7 repelling beads joined by 7 springs

Classical beads a to g move in a plane. Each of the springs ab, bc, bd, bg, cd, de, df has the energy r²/2, and each of the 21 pairs of beads adds −ln r, r being their distance. Springs can cross. Enclose the lowest energy E₀.

Bounds are rounded outwards (lower ones down, upper ones up), the best c down, and energies in other dimensions up. Unless stated otherwise, gaps come from the printed bounds.

For any w > 0, −ln r ≥ m(w) − wr²/2 with m = (1 + ln w)/2, and equality at w = 1/r². Giving each pair a weight w leaves Σ m(w) plus a quadratic form in the positions, with the matrix Ω = L − L(w), where L is the springs' graph Laplacian and L(w) that of the weights. So Ω ⪰ 0 proves E₀ ≥ Σ m(w).

Equal weights. The degrees are 1, 4, 2, 4, 1, 1, 1, and det(λ − L) = λ(λ − 1)²(λ² − 6λ + 3)(λ² − 6λ + 7). Its lowest nonzero root, 0.5505, must cover the eigenvalue 7w of L(w), so w = 0.07864 (rounded down) and E₀ ≥ −16.21.

Paths. There are 7, 10, 4 pairs at graph distances D = 1, 2, 3. Try w = c/D². By Cauchy–Schwarz a pair's r² is at most D times the sum of r² along a shortest path, so it loads each spring there by c/D, shared equally among such paths. The loads, divided by c, are
bd: 1 + 4/2 + 4/3 = 4.3333
ab bg de df: 1 + 3/2 + 2/3 = 3.1667
bc cd: 1 + 2/2 = 2
Loads up to 1 keep Ω ⪰ 0, so c ≈ 0.2308. The unrounded c gives m ≈ −0.2332, −0.9263, −1.3318 and E₀ ≥ −16.23. Testing Ω directly allows c = 0.3314, for −12.43.

Free weights. E is convex in the Gram matrix of the beads, so its minimum in 6 dimensions is easy to find, and its unrounded distances give the best w, here rounded down.
pairs | D | r | w | m | r in 2D
ab bg de df | 1 | 1.759 | 0.323 | −0.0651 | 1.76
bc cd | 1 | 1.214 | 0.678 | 0.3057 | 1.20
bd | 1 | 2.384 | 0.175 | −0.3715 | 2.40
ac ce cf cg | 2 | 2.804 | 0.127 | −0.5318 | 2.80
ad be bf dg | 2 | 3.914 | 0.0652 | −0.8651 | 3.93
ag ef | 2 | 2.196 | 0.207 | −0.2875 | 2.18
ae af eg fg | 3 | 5.358 | 0.0348 | −1.1791 | 5.16–5.60
Ω has the diagonal 0.208, 2.371, 0.136, 2.371, 0.208, 0.208, 0.208, and exact elimination finds only the positive pivots 0.208, 0.169, 0.01, 0.02, 0.0008, 0.0005. So E₀ ≥ −10.900. Weights of 14 digits (<0.01 s) give −10.8854, and with the best of 150 descents in 2D,
−10.8854 ≤ E₀ ≤ −10.8779.

Relative to the spring energy, which the virial theorem fixes at 10.5, the gap is 51% with equal weights, 51% with paths, 15% with the best c and 0.071% with free weights. The relaxed optimum spans 4 dimensions (numerically), with Σx² = 29.1, 2.41, 2.41, 0.0664 along its principal axes. The trial has Σx² = 29.5, 4.76. Of the gap, from unrounded values, 0.2% is the quadratic form Ω, and the tangents lose 99.8%, led by the rows of ae (93.2%), bc (3.2%) and ad (1.3%). The best energies found in 1D (−9.4252) and in 3D (−10.8848) obey the same bound.